Planar squeezing of a spin 50: bounds from sums of squares

How closely can a spin have both S_x = 48 and S_y = 0? The mean of (S_x − 48)² + 0.25 S_y² is that of H + 2304. On the 101 states of S = 50, with [S_x, S_y] = iS_z,
H = S_x² + 0.25 S_y² − 96 S_x.
Bound the lowest eigenvalue E.

Bounds are rounded outwards (lower ones down, upper ones up). Gaps and percentages come from the printed numbers, unless stated otherwise.

A coherent state along the unit vector n has ⟨S_x²⟩ = 2475 n_x² + 25, so ⟨H⟩ = 2475 n_x² + 618.75 n_y² − 4800 n_x + 31.25. At n = (√0.9424, 0, 0.24), E ≤ −2296.01. At the unrounded minimum the curvatures of ⟨H⟩/S are 5.909 and 24.75, so harmonic fluctuations would lower its −2296.023 by (√24.75 − √5.909)²/4, to −2297.641 (uncertified). With m the projection on the unrounded best n, the states m = 49 and 48 lie 15.3 and 32.2 above m = 50, and |⟨50|H|48⟩| ≈ 6.69. Mixing m ≥ 48 gives E ≤ −2297.384, m ≥ 46 gives E ≤ −2297.782, m ≥ 42 gives E ≤ −2298.334 and m ≥ 34 gives E ≤ −2299.106.

Berezin–Lieb. H is an integral over coherent-state projectors, which resolve the identity, of a function found by S_x → 51 n_x and S_x² → 51·51.5 n_x² − 25.5. So E is at least that function's minimum on the sphere. The function is 2626.5 n_x² + 656.625 n_y² − 4896 n_x − 31.875. Completing squares, E ≥ −31.875 − 2448²/2626.5 ≥ −2313.51.

Real squares. No multiple of the Casimir S_x² + S_y² + S_z² = 2550 is needed. Completing each square, E ≥ 0 − 48² ≥ −2304.00. Equality would need the sharp values S_x = 48 and S_y = 0, against ΔS_y ΔS_z ≥ |⟨S_x⟩|/2 = 24.

Complex squares are positive too, and bring in the commutators:
A = 1.0021 S_x − 47.9885, A†A = 1.00420441 S_x² − 96.1785517 S_x + 2302.89613225,
B = 0.0021 S_z − 0.023 iS_y, B†B = 0.000529 S_y² + 0.00000441 S_z² − 0.0000483 S_x.
With 0.0021 times the Casimir,
H + 5.355 = 1.0021 S_x² + 0.2521 S_y² + 0.0021 S_z² − 96 S_x = A†A/1.0021 + B†B/0.0021 + r S_y² − 47.9885²/1.0021,
where r = 0.2521 − 0.023²/0.0021 ≈ 0.00020 > 0. So E ≥ −5.355 − 47.9885²/1.0021 ≥ −2303.43.

Diagonalization gives E ≤ −2299.16633, which is about 3.14 below the best coherent state's −2296.023. Gaps are shares of that 3.14. The ground state's unrounded moments give ⟨A†A/1.0021⟩ ≈ 3.6, ⟨B†B/0.0021⟩ ≈ 0.70 and ⟨r S_y²⟩ ≈ 0.0012. The harmonic estimate is too high by 49%. The best sums of squares of polynomials of degree d in the spin give these bounds, beside the (uncertified) moments of their dual solutions. Each row has its own certificate, which isn't printed, so d = 1 can beat the rounded squares above.
d | operators | E ≥ | gap | ⟨S_x²⟩ | ⟨S_y²⟩ | ⟨S_z²⟩ | ⟨S_x⟩ | time
1 | 4 | −2303.42430 | 136% | 2292.67 | 2.25 | 255.09 | 47.88 | 20 ms
2 | 9 | −2299.26269 | 3.1% | 2402.70 | 6.10 | 141.20 | 48.99 | 60 ms
3 | 16 | −2299.16919 | 0.091% | 2410.52 | 6.14 | 133.34 | 49.08 | 0.2 s
4 | 25 | −2299.16643 | 0.0032% | 2410.85 | 6.14 | 133.01 | 49.08 | 0.4 s
exact | – | −2299.16634 | – | 2410.87 | 6.14 | 132.99 | 49.08 | –

For other spins, with the linear terms multiplied by S/50, the energy, that scale and each method's gap are below. The row S = 50 uses the figures above, and the others unrounded ones.
S | E ≤ | scale | Berezin–Lieb | real squares | d = 1 | d = 2
25/2 | −142.82 | 0.641 | 697% | 183% | 129% | 0.064%
25 | −573.75 | 1.63 | 468% | 138% | 109% | 0.30%
50 | −2299.16 | 3.14 | 457% | 154% | 136% | 3.1%
100 | −9204.24 | 4.43 | 666% | 265% | 251% | 30%